The best order of 6 unequal ions in a linear harmonic trap

6 classical particles move on the x axis: 4 of kind A (charge q = 1, trap energy 0.5x²), 1 of kind B (charge q = 3, trap energy 0.5x²) and 1 of kind C (charge q = 9, trap energy 0.5x²). A pair at distance r adds qq′/r. Find the order in the ground state, and enclose its energy E₀.

Bounds, including the cost of other orders, are rounded outwards (lower ones down, upper ones up), and the closest rival's energy down and its slack up. Percentages come from the printed bounds.

Clusters first. Write each trap energy as kx²/2. The k total 6, so Lagrange's identity bounds the trap energy below by Σ_pairs kk′r²/12, and each pair can be minimized alone.
pair | number | energy | best r | minimum
AA | 6 | (1/12)r² + 1/r | 1.817 | 0.8255
AB | 4 | (1/12)r² + 3/r | 2.621 | 1.7171
AC | 4 | (1/12)r² + 9/r | 3.78 | 3.5717
BC | 1 | (1/12)r² + 27/r | 5.451 | 7.4293
So E₀ ≥ 33.53. The sum of a triple's three such pair energies has the minimum (certified as below) AAA 2.763 (×4), AAB 4.550 (×6), AAC 8.261 (×6), BAC 12.796 (×4). Each pair lies in 4 triples, and dividing the total by 4 gives E₀ ≥ 34.77. The 15 clusters of 4, divided by 6, give 35.68. The 6 clusters of 5, divided by 4, give 36.41.

In a fixed order each pair energy is convex in x′ − x, so it lies above its tangent at trial positions, a constant force qq′/r². The particles then decouple. With G the net force on one from the others, minimizing kx²/2 − Gx gives E ≥ E_trial − Σ (kx − G)²/(2k) for that whole order. Take BAAAAC at −2.9, −1.3, −0.6, 0.2, 1, 3.6. For each later particle, a row gives the distance, the pair energy and the force on that particle.
B₁ | 1.6, 1.875, 1.172 | 2.3, 1.304, 0.567 | 3.1, 0.968, 0.312 | 3.9, 0.769, 0.197 | 6.5, 4.154, 0.639
A₂ | 0.7, 1.429, 2.041 | 1.5, 0.667, 0.444 | 2.3, 0.435, 0.189 | 4.9, 1.837, 0.375
A₃ | 0.8, 1.25, 1.563 | 1.6, 0.625, 0.391 | 4.2, 2.143, 0.51
A₄ | 0.8, 1.25, 1.563 | 3.4, 2.647, 0.779
A₅ | 2.6, 3.462, 1.331
particle | G | kx | slack
B₁ | −2.887 | −2.9 | 8.45×10⁻⁵
A₂ | −1.877 | −1.3 | 0.166
A₃ | 0.144 | −0.6 | 0.277
A₄ | −0.023 | 0.2 | 0.0249
A₅ | 1.009 | 1 | 4.05×10⁻⁵
C₆ | 3.634 | 3.6 | 0.000578
The rows' pair energies sum to 9.07 + 4.368 + 4.018 + 3.897 + 3.462, and the trap adds 12.230. The minimum for BAAAAC is therefore in [36.57, 37.05].

trial for BAAAAC | lower | upper | gap/E₀
equal spacing 1.3 from −3.25, matched to the equilibrium | 4 | 42 | 103%
equilibrium rounded to 0.1 | 36.57 | 37.05 | 1.3%
equilibrium rounded to 0.01 | 37.0097 | 37.0146 | 0.013%
equilibrium rounded to 0.001 | 37.014133 | 37.014170 | 0.00010%
Measured from the final upper bound, the cluster bounds leave 9.4%, 6.1%, 3.6% and 1.6%.

The closest rival, ABAAAC, taken at −2.9, −1.7, −0.5, 0.3, 1.1, 3.7, has the unbalanced forces 0.276, −0.359, 0.294, −0.231, −0.033, 0.053, so it can't go below its energy less its slack, 39.560 − 0.175 = 39.385. Certifying all 15 orders (up to reflection) at their equilibria, in interval arithmetic, took 0.03 s.
rank | order | spacings | E, at least
1 | BAAAAC | 1.56, 0.79, 0.75, 0.81, 2.61 | 37.014167
2 | ABAAAC | 1.14, 1.23, 0.76, 0.81, 2.62 | 39.54
3 | AABAAC | 0.83, 1.05, 1.15, 0.82, 2.64 | 40.85
4 | AAAABC | 0.84, 0.74, 0.72, 1.16, 3.12 | 41.09
5 | AAABAC | 0.83, 0.74, 1.06, 1.18, 2.68 | 41.34
6 | ACAAAB | 1.64, 1.96, 0.77, 0.79, 1.58 | 44.54
7 | AAAACB | 0.84, 0.74, 0.74, 1.84, 2.67 | 46.82
8 | ABAACA | 1.11, 1.25, 0.79, 1.98, 1.62 | 47.36
9 | AACAAB | 0.83, 1.59, 1.76, 0.81, 1.60 | 48.04
10 | AAACAB | 0.82, 0.75, 1.65, 1.73, 1.65 | 48.75
11 | AABACA | 0.81, 1.02, 1.20, 2.02, 1.60 | 48.99
12 | AAABCA | 0.81, 0.72, 1.03, 2.50, 1.58 | 49.92
13 | AACABA | 0.82, 1.57, 1.80, 1.30, 1.08 | 51.20
14 | AAACBA | 0.81, 0.74, 1.62, 2.35, 1.04 | 52.39
15 | AABCAA | 0.79, 0.99, 2.32, 1.55, 0.81 | 53.25
The first equilibrium's energy is at most 37.014168. So 37.014167 ≤ E₀ ≤ 37.014168, and the ground state is BAAAAC. Any inequivalent order costs at least 2.5 more, about 6.8% of E₀.